Can one electron bind six equal nuclei as a ladder? Bounding the critical charge with a few certificates

An electron moves around these fixed nuclei, whose positions in bohr are R times these (x, y, z):
  1: charge 1 at (1, 0.5, 0)
  2: charge 1 at (1, −0.5, 0)
  3: charge 1 at (0, 0.5, 0)
  4: charge 1 at (0, −0.5, 0)
  5: charge 1 at (−1, 0.5, 0)
  6: charge 1 at (−1, −0.5, 0)
E(R) is the ground-state energy. In atomic units, without the constant repulsion between the nuclei, H = −∇²/2 + V, where V is the sum over the nuclei of −(charge)/(distance from the nucleus). Write Δ for ∇².

The nuclei repel with an energy C/R, where C, the sum of their inverse distances at R = 1, is just over 11.722. If every nucleus has charge Z ≤ 2 instead, and all distances are divided by Z, the total energy is Z²(E(R) + ZC/R). An atom and bare nuclei far apart have −Z²/2. So the shape is bound only if
  ZC < −R(E(R) + 1/2).
Variational calculations with many Gaussians find the right side largest near R = 2.5, where E ≈ −2.4303 makes it 4.826 (computed). So the condition can be met up to about Z = 0.412. The task is to prove, without a basis set, that the right side is at most K = 5 for every R up to 10.

A few values of R are enough. With lengths in units of R, R²H is the kinetic energy plus R times a fixed potential, so R²E(R) is a minimum of linear functions of R. It is therefore concave, and lies above its chords. It is 0 at R = 0. The claim is that it lies above the parabola −R²/2 − KR. If a proved bound E ≥ e puts it above by a margin
  m = R²(1/2 + e) + KR,
call √(2m) that point's radius. The chord between two points R₁ < R₂ stays above the parabola if R₂ − R₁ is at most the sum of their radii, since the tangent from each point touches the parabola one radius away. So it is enough to cover the range from 0 to 10 with intervals of these radii, the last of them centred at 10 or beyond.

The local energy of φ = exp(−S) is
  W = Hφ/φ = V + ΔS/2 − |∇S|²/2.
For any state ψ, integration by parts gives ⟨ψ|H − W|ψ⟩ = ∫|∇ψ − ψ∇φ/φ|²/2 ≥ 0, so E ≥ inf W (Barta's inequality). Here S must be finite inside the region. It may have cusps, but no kink across a surface, which would add a delta function to W. “Proved” means that W ≥ the bound was verified for all configurations by interval arithmetic on boxes, with 1/r as a coordinate far away, and with each pole bounded through its coefficient. Proved bounds on E, and their radii, are rounded down.

Terms that are alike share a coefficient, and are written as sums:
  Σ is over all the nuclei
  Σ_A is over nuclei 1, 2, 5 and 6
  Σ_B is over nuclei 3 and 4
  Σ_L is over the pairs (1, 3), (2, 4), (5, 3) and (6, 4), 1.0R apart
  Σ_M is over the pair (3, 4), 1.0R apart
  Σ_N is over the pairs (1, 4), (2, 3), (5, 4) and (6, 3), 1.4R apart
  Σ_T is over the triples (1, 2, 3), (2, 1, 4), (5, 6, 3) and (6, 5, 4)
Inside a sum, a, b and d are the electron's distances from the first, second and third nucleus. So |∇a| = 1 and Δa = 2/a, and c = ∇a·∇b is the cosine of the angle between the directions to the two nuclei. Also r² = x² + y² + z².

Each new term in S comes from a scan of simple ones, with constants sized from the charges and the variational calculation at that R. Every candidate in turn is added, with all the coefficients roughly optimized, and one is picked by how much of the gap to the computed E it closes, with a penalty for its length. The other candidates shown are sampled afterwards, favouring those that gain, but leaving out any that beat it or nearly tie.

Round 1. Try R = 0.7. There E ≈ −6.26 (computed), which would allow a radius of 1.2. With only the terms Σ_A(a) and Σ_B(a), S loses too much of the margin. Try about 35 candidates for another term, including these:
  term | best bound | radius
  ln(0.5 Σ_A(exp(−0.5a)) + Σ_B(exp(−0.5a))) | −6.60 | 1.0
  ln(0.7 Σ_A(exp(−0.5a)) + Σ_B(exp(−0.5a))) | −6.54 | 1.0
  ln(0.7 Σ_A(exp(−2a)) + Σ_B(exp(−2a))) | −6.40 | 1.1
Keep ln(0.7 Σ_A(exp(−2a)) + Σ_B(exp(−2a))).
With S = 0.25 Σ_A(a) + 0.2 Σ_B(a) − 0.8 ln(0.7 Σ_A(exp(−2a)) + Σ_B(exp(−2a))), E ≥ −6.44 is proved.
So m = 0.7²(1/2 − 6.44) + 5×0.7 ≈ 0.589, and the radius is at least 1.08, which reaches from 0 to 1.78. The intervals now reach R = 1.78.

Round 2. Step beyond the intervals by about the last radius, and try R = 2.7. There E ≈ −2.286 (computed), which would allow a radius of 0.98. The terms so far give at best −2.62 (computed), which loses too much of the margin. Try about 180 candidates for another term, including these:
  term | best bound | radius
  ln(0.5 Σ_A(exp(−a)) + Σ_B(exp(−a))) | −2.34 | 0.42
  Σ_T(ln(a + b + d)) | −2.59 | none
  ln(Σ(exp(−a))) | −2.39 | none
Keep ln(0.5 Σ_A(exp(−a)) + Σ_B(exp(−a))). That is still too low, so try about 170 candidates for another term, including these:
  term | best bound | radius
  Σ_M(1/(a + b)) | −2.344 | 0.34
  Σ_N(ab/(a + b)) | −2.324 | 0.64
  Σ_N(a/(5 + b)) | −2.339 | 0.43
Keep Σ_N(ab/(a + b)). That is still too low, so try about 160 candidates for another term, including these:
  term | best bound | radius
  Σ_M((a − b)⁴) | −2.315 | 0.73
  Σ_N(a/(1 + b)) | −2.319 | 0.69
  x²/(5 + r²) | −2.323 | 0.65
  Σ_N(ab/(5 + a + b)) | −2.324 | 0.64
Keep Σ_M((a − b)⁴).
With S = 0.131 Σ_A(a) + 0.1261 Σ_B(a) + 0.06 ln(0.7 Σ_A(exp(−2a)) + Σ_B(exp(−2a))) − 1.45 ln(0.5 Σ_A(exp(−a)) + Σ_B(exp(−a))) − 0.17 Σ_N(ab/(a + b)) − 0.001 Σ_M((a − b)⁴), E ≥ −2.317 is proved.
So m = 2.7²(1/2 − 2.317) + 5×2.7 ≈ 0.254, and the radius is at least 0.71, which reaches from 1.99 to 3.41. That leaves a hole between 1.78 and 1.99.

Round 3. Try R = 1.9, inside the hole. There E ≈ −3.018 (computed), which would allow a radius of 0.91.
With S = 0.14 Σ_A(a) + 0.08 Σ_B(a) + 0.025 ln(0.7 Σ_A(exp(−2a)) + Σ_B(exp(−2a))) − 1.8 ln(0.5 Σ_A(exp(−a)) + Σ_B(exp(−a))) − 0.2 Σ_N(ab/(a + b)) − 0.002 Σ_M((a − b)⁴), E ≥ −3.066 is proved.
So m = 1.9²(1/2 − 3.066) + 5×1.9 ≈ 0.237, and the radius is at least 0.68, which reaches from 1.22 to 2.58. The intervals now reach R = 3.41.

Round 4. Step beyond the intervals by about the last radius, and try R = 4. There E ≈ −1.678 (computed), which would allow a radius of 1.5. The terms so far give at best −1.719 (computed), which loses too much of the margin. Try about 160 candidates for another term, including these:
  term | best bound | radius
  y²/(5 + r²)² | −1.704 | 1.2
  Σ_M(1/(a² + b²)) | −1.719 | 1.0
  Σ_L(1/(a + b)) | −1.718 | 1.0
  Σ_N(ln(a² + b²)) | −1.719 | 1.0
Keep y²/(5 + r²)².
With S = 0.127 Σ_A(a) + 0.05 Σ_B(a) + 0.07 ln(0.7 Σ_A(exp(−2a)) + Σ_B(exp(−2a))) − 1.2 ln(0.5 Σ_A(exp(−a)) + Σ_B(exp(−a))) − 0.07 Σ_N(ab/(a + b)) − 0.0003 Σ_M((a − b)⁴) + 2y²/(5 + r²)², E ≥ −1.708 is proved.
So m = 4²(1/2 − 1.708) + 5×4 ≈ 0.672, and the radius is at least 1.15, which reaches from 2.85 to 5.15. The intervals now reach R = 5.15.

Round 5. Step beyond the intervals by about the last radius, and try R = 6. There E ≈ −1.254 (computed), which would allow a radius of 2.4. The terms so far give at best −1.299 (computed), which loses too much of the margin. Try about 170 candidates for another term, including these:
  term | best bound | radius
  ln(0.5 Σ_A(exp(−0.5a)) + Σ_B(exp(−0.5a))) | −1.266 | 2.2
  1/Σ(1/(5 + a)) | −1.279 | 2.0
  √(2 + r²) | −1.291 | 1.7
  ln(2 Σ_A(exp(−0.5a)) + Σ_B(exp(−0.5a))) | −1.281 | 1.9
Keep ln(0.5 Σ_A(exp(−0.5a)) + Σ_B(exp(−0.5a))).
With S = 0.03 Σ_A(a) + 0.05 Σ_B(a) + 0.03 ln(0.7 Σ_A(exp(−2a)) + Σ_B(exp(−2a))) − 0.5 ln(0.5 Σ_A(exp(−a)) + Σ_B(exp(−a))) − 0.09 Σ_N(ab/(a + b)) − 0.00003 Σ_M((a − b)⁴) + 0.7y²/(5 + r²)² − 1.5 ln(0.5 Σ_A(exp(−0.5a)) + Σ_B(exp(−0.5a))), E ≥ −1.271 is proved.
So m = 6²(1/2 − 1.271) + 5×6 ≈ 2.24, and the radius is at least 2.11, which reaches from 3.89 to 8.11. The intervals now reach R = 8.11.

Round 6. The end of the range needs a certificate of its own, so try R = 10. There E ≈ −0.943 (computed), which would allow a radius of 3.4.
With S = 0.03 Σ_A(a) + 0.013 Σ_B(a) + 0.01 ln(0.7 Σ_A(exp(−2a)) + Σ_B(exp(−2a))) − 0.6 ln(0.5 Σ_A(exp(−a)) + Σ_B(exp(−a))) − 0.03 Σ_N(ab/(a + b)) − 0.000006 Σ_M((a − b)⁴) − 0.9 ln(0.5 Σ_A(exp(−0.5a)) + Σ_B(exp(−0.5a))), E ≥ −0.948 is proved.
So m = 10²(1/2 − 0.948) + 5×10 ≈ 5.20, and the radius is at least 3.22, which reaches from 6.78 to 13.22. The intervals now reach R = 13.22.

These 6 certificates prove E(R) ≥ −1/2 − 5/R for all R ≤ 10. So at none of those sizes can one electron bind this shape if 0.427 ≤ Z ≤ 2, where the lower end is just over K/C. In particular, H₆⁵⁺ is not bound in this shape at any of these sizes.